The transverse-field Ising model on a ring of 9 with second-neighbour bonds, at Γ = 0.5

With Pauli matrices on 9 sites, H = C − Γ Σ Xᵢ and C = Σ J ZᵢZⱼ over 18 bonds:
J = −1 on the path 1–2–…–9, 1–3, 1–8, 1–9, 2–4, 2–9, 3–5, 4–6, 5–7, 6–8, 7–9
Bound the lowest energy E₀.

Bounds are rounded outwards (lower ones down, upper ones up), and the values g(b) are rounded down before they are summed. Errors come from the printed bounds.

C is least, −18, in 2 configurations, such as all up. So −18 − 9×0.5 = −22.5 ≤ E₀ ≤ −18. Give each site half of its bonds' energy, of size at most ½Σ|J|. Xᵢ anticommutes with that, so E₀ ≥ −9×√(0.5² + 2²) ≥ −18.554.

No off-diagonal element is positive, so E₀ ≥ min Hψ/ψ over configurations, for any ψ > 0 (Barta). Take ψ = r^(C/2) with r = 0.52. If flipping site i raises C by 2bᵢ, then Hψ/ψ = Σ g(bᵢ) with g(b) = −b/2 − 0.5×0.52ᵇ, which is at least −2.037 at b = 4, −1.136 at 2, −0.5 at 0, −0.85 at −2, −4.839 at −4. The worst configuration at each value of C:
C | configurations | down spins of the worst | Hψ/ψ
−18 | 2 | {} | 9g(4) ≥ −18.333
−10 | 18 | {1} | 4g(4) + 4g(2) + g(−4) ≥ −17.531
−6 | 72 | {1,2} | 3g(4) + 2g(2) + 2g(0) + 2g(−2) ≥ −11.083
−2 | 126 | {1,4} | g(4) + 4g(2) + 2g(0) + 2g(−4) ≥ −17.259
2 | 216 | {1,2,5} | 3g(2) + 2g(0) + 3g(−2) + g(−4) ≥ −11.797
6 | 78 | {1,4,7} | 6g(0) + 3g(−4) ≥ −17.517
So Barta's bound is E₀ ≥ −18.333.

The eigenvector certifies −18.28163 ≤ E₀ ≤ −18.28162. It has mean X ≈ 0.13, and weight ≈ 0.96 on the 2 minima of C. Optimized Barta and Rayleigh bounds, with sizes counted after symmetry, and errors from that upper end relative to the 0.28162 that it gains below −18:
  log ψ ∝ C (1 parameter): −18.317 (13%) and −18.238 (15%)
  a weight per bond (2 parameters): −18.317 (13%) and −18.242 (14%)
  + ZᵢZⱼ at distance 2 (4 parameters): −18.2893 (2.7%) and −18.2743 (2.6%)
  + any function of each bᵢ (6 parameters): −18.28189 (0.096%) and −18.28133 (0.10%)
Minimizing ⟨H⟩ subject only to ⟨O†O⟩ ≥ 0 needs no enumeration. It gives −18.328 (16%; 13 moments) with O spanned by 1 and single Paulis, −18.328 (16%; 29 moments) with bond ZZ too and −18.28203 (0.15%; 181 moments, 0.2 s) with all bond strings.

The two simple lower bounds at other fields, each retuned:
Γ | anticommutation ≥ | r | Barta ≥ | E₀ ≤
0.25 | −18.15 | 0.43 | −18.08 | −18.07
1 | −20.13 | 0.628 | −19.40 | −19.13
3 | −32.45 | 0.831 | −30.88 | −29.26
10 | −91.79 | 0.949 | −91.00 | −90.48